The magnetization curve of the spin-3/2 XX chain with biquadratic exchange

Each site n ∈ ℤ has a spin Sₙ of length 3/2 (ħ = 1), and

H = H₀ − h Sᶻ_total, with H₀ = Σₙ [SˣₙSˣₙ₊₁ + SʸₙSʸₙ₊₁ − 0.2 (Sₙ·Sₙ₊₁)²].

Bound M, the ground state's Sᶻ per site, for h ≥ 0.

Bounds on energies, M and h are rounded outwards (lower ones down, upper ones up). Widths come from the printed bounds.

Let e(h) be the ground-state energy per site. At h = 2, the translates of

K = 0.14 (Sˣ₁Sˣ₂ + Sʸ₁Sʸ₂) + 0.72 (Sˣ₂Sˣ₃ + Sʸ₂Sʸ₃) + 0.14 (Sˣ₃Sˣ₄ + Sʸ₃Sʸ₄) − 0.08 (S₁·S₂)² − 0.04 (S₂·S₃)² − 0.08 (S₃·S₄)² − 0.3 Sᶻ₁ − 0.7 Sᶻ₂ − 0.7 Sᶻ₃ − 0.3 Sᶻ₄

add up to H. The lowest sectors of K begin at −4.511 for total Sᶻ = 0 (44 states), −4.676 for 1 (40), −4.652 for 2 (31) and −4.645 for 3 (20). So e(2) ≥ −4.676.

Below, L ≤ e comes in the same way from clusters of up to six spins, with optimized weights. These are separate certificates, which are not printed, and L(2) = −4.602 improves on the bound from K. A matrix-product state with ⟨H₀⟩ ≤ ε and magnetization m (both rounded safely) gives e ≤ U = ε − hm, rounded up. Reversing all spins shows that M ≥ 0 for h > 0. A ground state at h is a trial state at h′, so (h′ − h)M ≤ U(h) − L(h′), and the best h′ on each side gives the last column. A cluster certificate proves M = 1.5 for h > 2.592.

h | ε | m | U | L | proved M
0 | −4.1766 | 0 | −4.1766 | −4.259 | within ±0.17
0.2 | −4.1732 | 0.0343 | −4.18 | −4.259 | 0 to 0.20
0.4 | −4.1628 | 0.0689 | −4.1903 | −4.265 | 0 to 0.23
0.6 | −4.1454 | 0.1038 | −4.2076 | −4.281 | 0 to 0.27
0.8 | −4.1205 | 0.1393 | −4.2319 | −4.309 | 0 to 0.30
1 | −4.0877 | 0.1757 | −4.2634 | −4.342 | 0.005 to 0.34
1.2 | −4.0464 | 0.2133 | −4.3023 | −4.375 | 0.04 to 0.38
1.4 | −3.9955 | 0.2523 | −4.3487 | −4.416 | 0.08 to 0.42
1.6 | −3.9338 | 0.2935 | −4.4034 | −4.469 | 0.12 to 0.46
1.8 | −3.859 | 0.3375 | −4.4665 | −4.534 | 0.15 to 0.51
2 | −3.7676 | 0.3855 | −4.5386 | −4.602 | 0.20 to 0.58
2.2 | −3.6533 | 0.4399 | −4.621 | −4.678 | 0.25 to 0.73
2.4 | −3.5014 | 0.5058 | −4.7153 | −4.77 | 0.30 to 0.99
2.6 | −1.0125 | 1.5 | −4.9125 | −4.9125 | 1.5

The trial magnetization rises at every step of this grid until it saturates.

At h = 1.2, the rows 0.4 and 2 give (−4.265 + 4.3023)/0.8 ≤ M ≤ (−4.3023 + 4.602)/0.8. That interval depends on the cluster as follows. The row S₁…S₄ beats the −4.676 of K on the same cluster, because K has simple weights in place of the optimal ones.

cluster | L(0.4) | L(2) | M(1.2) | width, as a part of saturation | time
S₁S₂ | −5.483 | −5.483 | 0 to 1.48 | 99% | 0.04 s
S₁S₂S₃ | −4.51 | −4.81 | 0 to 0.64 | 43% | 0.07 s
S₁…S₄ | −4.378 | −4.671 | 0 to 0.47 | 31% | 0.4 s
S₁…S₅ | −4.306 | −4.63 | 0 to 0.41 | 27% | 1 s
up to 6 spins | −4.265 | −4.602 | 0.04 to 0.38 | 23% | 3 s

The rounded table can't prove an exactly flat plateau, but it limits how wide one can be. A state of magnetization M has ⟨H₀⟩ ≥ L + hM for every row of the first table. To be a ground state it must lie at or below every trial energy, which is possible only between the fields listed here for chosen values of M, and in any case not beyond the saturation bound 2.592.

M | ⟨H₀⟩ ≥ | lowest h | highest h
0 | −4.259 | 0 | (−4.0877 + 4.259)/0.1757 ≤ 0.98
1/2 | −3.57 | (−3.57 + 3.859)/(0.5 − 0.3375) ≥ 1.77 | (−1.0125 + 3.57)/(1.5 − 0.5) ≤ 2.56
1 | −2.3125 | (−2.3125 + 3.5014)/(1 − 0.5058) ≥ 2.40 | (−1.0125 + 2.3125)/(1.5 − 1) ≤ 2.60